Glauber dynamics of a lattice gas on the three-leg tube

Every site of the three-leg tube (each site has 2 leg bonds and 2 rung bonds) has a particle (●) or none (○). A configuration's weight has a factor 1/2 per leg bond with both ends occupied, 2 per rung bond with both ends occupied and 1/3 per particle. At rate 1 each site is redrawn given the rest. Bound the generator's least nonzero decay rate Δ, for all large periodic systems whose length is a multiple of 6 cells.

All bounds and ranges are rounded outwards (lower limits down, upper ones up). The percentage width comes from the printed bounds.

Dobrushin's bound. A one-site difference between two coupled copies heals at rate 1. It spreads to a neighbour no faster than its influence, the total variation by which it changes that neighbour's law. So Δ ≥ 1 − Σ influence. Throughout, outside neighbours are treated as independent, even if shared or adjacent, which only adds cases. A site's law, as one neighbour (the partner) changes, with one row for each value of its odds:
other neighbours | odds ●:○ without the partner | P(●) if the partner is ●, ○ | influence
leg bond:
leg ●, rung ●● | 2:3 | 1/4, 2/5 | 3/20
leg ●, rung ●○ | 1:3 | 1/7, 1/4 | 3/28
leg ●, rung ○○ | 1:6 | 1/13, 1/7 | 6/91
leg ○, rung ●● | 4:3 | 2/5, 4/7 | 6/35
rung bond:
leg ●●, rung ● | 1:6 | 1/4, 1/7 | 3/28
leg ●●, rung ○ | 1:12 | 1/7, 1/13 | 6/91
leg ●○, rung ● | 1:3 | 2/5, 1/4 | 3/20
leg ○○, rung ● | 2:3 | 4/7, 2/5 | 6/35
Here 1 − (2·6/35 + 2·6/35) gives Δ ≥ 11/35.

Pairs. Minus the generator is a sum H of projectors hₓ = 1 − (conditional average over site x), which commute unless adjacent, so H² ≥ H + Σ{h,h′} over bonds. Also {h,h′} ≥ −c(h + h′), with c the two sites' maximal correlation given the rest. The largest distinct values:
bond | their odds without each other | joint weights | c²
leg | 4:3, 4:3 | [[8,12], [12,9]] | 72²/(20·21·20·21) = 36/1225
rung | 2:3, 2:3 | [[8,6], [6,9]] | 36²/(14·15·14·15) = 36/1225
So the largest c on each bond equals the largest influence, and this gains nothing on Dobrushin.

The coefficient of h may depend on the other sites, which h leaves alone. An exact check shows {h,h′} + ah + a′h′ ≥ 0 with these a, listed by the site's odds without its partner, for partner ●, ○:
leg bond: 2:3 → 0.23, 0.12; 4:3 → 0.23, 0.13; 1:3 → 0.19, 0.1; 1:6 → 0.18, 0.06
rung bond: 1:6 → 0.05, 0.16; 1:12 → 0.03, 0.1; 2:3 → 0.16, 0.21; 1:3 → 0.1, 0.18
Over its bonds, a site's a add up, for example, to 2·0.23 + 2·0.05 = 0.56 amid leg ●●, rung ●●; 0.12 + 0.23 + 2·0.1 = 0.55 amid leg ●○, rung ●●; 0.23 + 0.1 + 0.05 + 0.18 = 0.56 amid leg ●○, rung ●○; 0.19 + 0.06 + 2·0.16 = 0.57 amid leg ●○, rung ○○; 2·0.13 + 2·0.16 = 0.58 amid leg ○○, rung ●●; 2·0.12 + 0.21 + 0.1 = 0.55 amid leg ○○, rung ●○; 2·0.1 + 2·0.18 = 0.56 amid leg ○○, rung ○○. The largest possible sum is 0.58, so Δ ≥ 0.42.

Clusters. A semidefinite program shares the products in H² among the bonds and the connected sets of k sites, so that each set's Σb{h,h′} + Σah is ≥ 0 for every boundary. Then Δ ≥ 1 − Σa, summed over the sets that contain a site.
k | shapes | boundary cases | Δ ≥ (each a constant) | Δ ≥ (each a depends on the neighbours) | unknowns in the latter | seconds
2 | 2 | 20 | 0.314 | 0.456 | 16 | 0.02
3 | 3 | 108 | 0.351 | 0.469 | 76 | 0.2
4 | 7 | 553 | 0.395 | 0.476 | 217 | 4
Without the positive products of non-neighbours, k = 4 gives 0.475.

Upper bound. Δ ≤ ⟨H²⟩/⟨H⟩ for any test function. Take Σεₓuₓ, with u = 1, 0 on ●, ○ and ε changing sign across leg bonds only. With dₓ = hₓuₓ, the ratio is 1 + 2Σ_bonds Re(ε*ε′)⟨dd′⟩/Σ_sites |ε|²⟨d²⟩. Each average lies between its extremes over all boundary conditions of a surrounding patch:
patch | ⟨d²⟩ | ⟨dd′⟩ leg | ⟨dd′⟩ rung | Δ ≤
8 sites (0.01 s) | 0.161 to 0.199 | 0.0155 to 0.0236 | −0.0296 to −0.0204 | 0.640
10 sites (0.01 s) | 0.175 to 0.194 | 0.0176 to 0.0232 | −0.0285 to −0.0236 | 0.576
14 sites (0.03 s) | 0.177 to 0.185 | 0.0203 to 0.022 | −0.026 to −0.0243 | 0.518
20 sites (0.7 s) | 0.179 to 0.182 | 0.0206 to 0.021 | −0.0252 to −0.0249 | 0.500
Per cell, the last is 1 + (−6·0.0206 − 6·0.0249)/(3·0.182). So 0.476 ≤ Δ ≤ 0.500, a width of 4.8% of the upper bound.